Two-electron density-matrix bounds for the anilino radical (C₆H₆N), (5e, 5o)

The model geometry is planar Cs, with these bond lengths in Å: C1–N 1.31; C1–C2 1.43; C1–C6 1.43; C2–C3 1.37; C3–C4 1.40; C4–C5 1.40; C5–C6 1.37; N–H1 1.02; C2–H2 1.08; C3–H3 1.08; C4–H4 1.08; C5–H5 1.08; C6–H6 1.08. Angles: C6–C1–C2 117°, N–C1–C2 125°, C3–C2–C1 121°, C5–C6–C1 121°, H2–C2–C1 118°, H6–C6–C1 117°, H1–N–C1 113°, H3–C3–C2 120°, H5–C5–C6 120°, H4–C4–C3 120°. Dihedral: H1–N–C1–C2 0°. H is the Coulomb Hamiltonian of 5 electrons in the 5 natural orbitals of a ²A″ CASSCF/6-31G solution, with 22 inner orbitals (20 a′, 2 a″) kept full. This finite model is defined by its integrals in double precision, and its lower bounds say nothing about the continuum.

Orbitals (Cs labels; main atomic weights):
1 (a′): σ(C1–N); N 2p 53%, C1 2p 31%
2 (a″): π(C1–N); C1 2p 45%, N 2p 30%
3 (a″): nonbonding π; N 2p 48%, C4 2p 20%, C6 2p 15%
4 (a″): π*(C–N, C–C); C1 2p 46%, N 2p 22%
5 (a′): σ*(C1–N); C1 2p 31%, N 2p 29%, C1 2s 22%

The determinant Φ with occupations |22100⟩ and unpaired spins up lies at −284.9864 hartree. E is H's lowest doublet eigenvalue, in millihartree (mEh) from there, and −E will be called the correlation energy. How closely does each positivity condition bound E, and what does it forbid?

Energy bounds are rounded outwards (lower ones down, upper ones up). The gaps and percentages that follow come from the printed numbers, and are rounded down where marked ≥.

⟨H⟩ is linear in the one- and two-electron density matrices (the moments), so its minimum under conditions that every state obeys is a lower bound, here certified in interval arithmetic. The minimizing moments are called the optimum. With annihilators a, occupations n = a†a and their total N, ⟨B†B⟩ ≥ 0 for any linear combination B of monomials aa (D), a†a† (Q) or a†a (G). For aaa (T1) or a†aa (T2), the three-electron terms cancel in ⟨B†B + BB†⟩ ≥ 0. With S_z = S = 1/2, the sum rules are ⟨X(N↑ − 3)⟩ = ⟨X(N↓ − 2)⟩ = ⟨XS₊⟩ = 0 for X = 1 or a†a. They fix 3 ↑↑, 6 ↑↓ and 1 ↓↓ electron pairs, and 1, 6 and 3 hole pairs. The 249 distinct moments fill blocks of these sizes.
operators | A′ | A″
D, Q, ΔS_z = 0 | 13 | 12
D, Q, ΔS_z = ±1 | 4 | 6
G, ΔS_z = 0 | 26 | 24
G, ΔS_z = ±1 | 13 | 12
T1, ΔS_z = ±1/2 | 26 | 24
T1, ΔS_z = ±3/2 | 6 | 4
T2, ΔS_z = ±1/2 | 88 | 87
T2, ΔS_z = ±3/2 | 26 | 24

H couples Φ by V = 107 mEh to a function with occupations |21110⟩ that lies Δ = 527 above it, so those two alone reach about Δ/2 − √(V² + Δ²/4) = −21. Full CI (39 ²A″ functions) gives a state Ψ with the leading weights |22100⟩ 0.937, |21110⟩ 0.036, |20120⟩ 0.011, |11111⟩ 0.0057, |02102⟩ 0.0047, |11201⟩ 0.0017 and occupations 1.980, 1.932, 1.001, 0.067, 0.020. Ψ proves E ≤ −64.8793 and is numerically exact, so a lower bound's gap to that is its own slack. Among cheaper upper bounds, CISD (24 functions) gives −63.24 and CISDT (36 functions) gives −64.25, with excitations counted by orbital occupations.

In the ladder, Pauli caps each spin orbital at one electron. An eigenvalue is the least value of a condition's mean square over B with coefficients of norm 1, and the last column has those below −10⁻⁵ of the next two conditions, at each optimum.
conditions | E ≥ | gap | gap over −E | seconds | eigenvalues
D | −970 | 905.1207 | 1395% | 0.07 | Q −1.5, G −3.8
D+Pauli | −686 | 621.1207 | 957% | 0.07 | Q −0.95, G −2.2
DQ | −186.9 | 122.0207 | 188% | 0.1 | G −0.33, T1 −0.14
DG | −67.93 | 3.0507 | 4.7% | 0.2 | Q −0.0081, T1 −0.0067
DQG | −66.99 | 2.1107 | 3.3% | 0.2 | T1 −0.0024, T2 −0.0037
DQG+T1 | −65.346 | 0.4667 | 0.72% | 0.3 | T2 −0.00034
DQG+T2 | −64.9658 | 0.0865 | 0.13% | 1.1 | –
DQG+T1+T2 | −64.9648 | 0.0855 | 0.13% | 1.3 | –

D alone lets orbital 1 [σ(C1–N)] hold 2.38 electrons, and Pauli closes 31% of the D gap.

The D+Pauli optimum violates Q, for example on orbital 1 [σ(C1–N)]. For B = a†₁↑a†₁↓, B†B = (1−n₁↑)(1−n₁↓) = 1 − n₁↑ − n₁↓ + n₁↑n₁↓ has the mean 0.005 in Ψ, but −0.796 in that optimum. In all, Q closes 80% of the D+Pauli gap. Imposing this inequality alone gives E ≥ −635, or 10% of the gain from Q.

The DQ optimum violates G, for example on orbitals 1 [σ(C1–N)], 2 [π(C1–N)], 4 [π*(C–N, C–C)] and 5 [σ*(C1–N)]. Take B₁ = a†₅↑a₁↑, B₂ = a†₁↓a₅↓ and B₃ = a†₂↑a₄↑.
rounded mean of | Ψ | DQ
B₁†B₁ = n₁↑(1−n₅↑) = n₁↑ − n₁↑n₅↑ | 0.990 | 0.943
B₂†B₂ = (1−n₁↓)n₅↓ = n₅↓ − n₁↓n₅↓ | 0.009 | 0.057
B₃†B₃ = (1−n₂↑)n₄↑ = n₄↑ − n₂↑n₄↑ | 0.021 | 0.041
B₁†B₂ = a†₁↑a₅↑a†₁↓a₅↓ = a†₁↑a†₁↓a₅↓a₅↑ | −0.071 | −0.229
B₁†B₃ = a†₁↑a₅↑a†₂↑a₄↑ = −a†₁↑a†₂↑a₅↑a₄↑ | −0.025 | −0.182
B₂†B₃ = a†₅↓a₁↓a†₂↑a₄↑ = −a†₂↑a†₅↓a₄↑a₁↓ | 0.005 | −0.002
For B = B₁ + 2B₂ + 2B₃, the last column gives ⟨B†B⟩ = 0.943 + 4×0.057 + 4×0.041 − 4×0.229 − 4×0.182 − 8×0.002 = −0.325, against 0.766 in Ψ. In all, G closes 98% of the DQ gap. Imposing this 3×3 block alone gives E ≥ −180.8, or 5.1% of the gain from G. All of G on these 4 orbitals gives E ≥ −118.9, or 57% of that gain.

The DG optimum violates Q, for example on orbitals 1 [σ(C1–N)], 3 [nonbonding π] and 5 [σ*(C1–N)]. Take B₁ = a†₅↑a†₅↓, B₂ = a†₁↑a†₁↓ and B₃ = a†₃↑a†₃↓.
rounded mean of | Ψ | DG
B₁†B₁ = (1−n₅↑)(1−n₅↓) = 1 − n₅↑ − n₅↓ + n₅↑n₅↓ | 0.9857 | 0.9861
B₂†B₂ = (1−n₁↑)(1−n₁↓) = 1 − n₁↑ − n₁↓ + n₁↑n₁↓ | 0.0053 | 0.0059
B₃†B₃ = (1−n₃↑)(1−n₃↓) = 1 − n₃↑ − n₃↓ + n₃↑n₃↓ | 0.0013 | 0.0010
B₁†B₂ = a₅↓a₅↑a†₁↑a†₁↓ = a†₁↑a†₁↓a₅↓a₅↑ | −0.0708 | −0.0799
B₁†B₃ = a₅↓a₅↑a†₃↑a†₃↓ = a†₃↑a†₃↓a₅↓a₅↑ | 0.0000 | 0.0005
B₂†B₃ = a₁↓a₁↑a†₃↑a†₃↓ = a†₃↑a†₃↓a₁↓a₁↑ | 0.0000 | −0.0038
For B = B₁ + 8B₂ + 7B₃, the last column gives ⟨B†B⟩ = 0.9861 + 64×0.0059 + 49×0.0010 − 16×0.0799 + 14×0.0005 − 112×0.0038 = −0.2843, against 0.2558 in Ψ. In all, Q closes 31% of the DG gap. Imposing this 3×3 block alone gives E ≥ −67.88, or 5.3% of the gain from Q. All of Q on these 3 orbitals gives E ≥ −67.87, or 6.4% of that gain.

The DQG optimum violates T1, for example on orbitals 1 [σ(C1–N)], 2 [π(C1–N)], 4 [π*(C–N, C–C)] and 5 [σ*(C1–N)]. Take B₁ = a₅↓a₅↑a₂↓ and B₂ = a₅↓a₄↑a₁↓ (braces are anticommutators).
rounded mean of | Ψ | DQG
{B₁†, B₁} = n₂↓n₅↑n₅↓ + (1−n₂↓)(1−n₅↑)(1−n₅↓) = 1 − n₂↓ − n₅↑ − n₅↓ + n₂↓n₅↑ + n₂↓n₅↓ + n₅↑n₅↓ | 0.0468 | 0.0486
{B₂†, B₂} = n₁↓n₄↑n₅↓ + (1−n₁↓)(1−n₄↑)(1−n₅↓) | 0.0010 | 0.0002
{B₁†, B₂} = [n₅↓ + (1−n₅↓)]a†₂↓a†₅↑a₄↑a₁↓ = a†₂↓a†₅↑a₄↑a₁↓ | −0.0058 | −0.0064
In the last column the cross term's size exceeds the Cauchy–Schwarz limit √(0.0486×0.0002) = 0.0031. For B = B₁ + 5B₂, ⟨B†B + BB†⟩ = 0.0486 + 25×0.0002 − 10×0.0064 = −0.0104, against 0.0138 in Ψ. In all, T1 closes 78% of the DQG gap. Imposing this 2×2 block alone gains next to nothing. All of T1 on these 4 orbitals gives E ≥ −66.077, or 56% of the gain from T1.

The DQG optimum violates T2, for example on orbitals 1 [σ(C1–N)], 2 [π(C1–N)], 4 [π*(C–N, C–C)] and 5 [σ*(C1–N)]. Take B₁ = a†₄↓a₅↑a₂↑ and B₂ = a†₅↓a₅↑a₁↑.
rounded mean of | Ψ | DQG
{B₁†, B₁} = n₂↑(1−n₄↓)n₅↑ + (1−n₂↑)n₄↓(1−n₅↑) = n₄↓ − n₂↑n₄↓ + n₂↑n₅↑ − n₄↓n₅↑ | 0.0177 | 0.0185
{B₂†, B₂} = n₁↑n₅↑(1−n₅↓) + (1−n₁↑)(1−n₅↑)n₅↓ | 0.0010 | 0.0000
{B₁†, B₂} = −[n₅↑ + (1−n₅↑)]a†₂↑a†₅↓a₄↓a₁↑ = −a†₂↑a†₅↓a₄↓a₁↑ | 0.0030 | 0.0040
In the last column B₂ has a mean square of about zero, which by Cauchy–Schwarz leaves no room for such a cross term. For B = B₁ − 3B₂, ⟨B†B + BB†⟩ = 0.0185 + 9×0.0000 − 6×0.0040 = −0.0055, against 0.0087 in Ψ. In all, T2 closes 96% of the DQG gap. Imposing this 2×2 block alone gives E ≥ −66.94, or 2.5% of the gain from T2. All of T2 on these 4 orbitals gives E ≥ −65.970, or 50% of that gain.

T2 closes 82% of the DQG+T1 gap. Its eigenvalue −0.00034 at that optimum belongs to B = 0.52 n₄↑a₂↓ − 0.30 a†₂↑a₃↑a₂↓ + 0.28 n₄↓a₂↓ + 0.24 n₅↑a₂↓ − 0.22 a†₅↓a₃↓a₁↓ + …

The optima's moments, here and above, are uncertified. In this selection, n with no arrow counts both spins, and S is an orbital's spin.
rounded mean of | Ψ | DQG+T1+T2 | DQG+T1 | DQG | DQ
n₁ | 1.980 | 1.980 | 1.980 | 1.979 | 1.886
n₂ | 1.932 | 1.932 | 1.931 | 1.927 | 1.851
n₃ | 1.001 | 1.001 | 1.002 | 1.002 | 1.014
n₄ | 0.067 | 0.067 | 0.067 | 0.071 | 0.136
n₅ | 0.020 | 0.020 | 0.020 | 0.021 | 0.114
a†₄↑a†₄↓a₂↓a₂↑ | −0.103 | −0.103 | −0.103 | −0.107 | −0.146
a†₅↑a†₅↓a₁↓a₁↑ | −0.071 | −0.071 | −0.072 | −0.077 | −0.229
a†₅↑a†₅↓a₂↓a₂↑ | −0.010 | −0.010 | −0.010 | −0.018 | −0.013
S₃·S₄ | −0.018 | −0.018 | −0.018 | −0.019 | −0.020
S₂·S₃ | −0.018 | −0.018 | −0.018 | −0.019 | −0.017

So −64.9648 ≤ E ≤ −64.8793. CISD provably holds at least 63.24/66.99 ≥ 94.4% of the correlation energy by DQG, and 63.24/64.9648 ≥ 97.3% by DQG+T1+T2.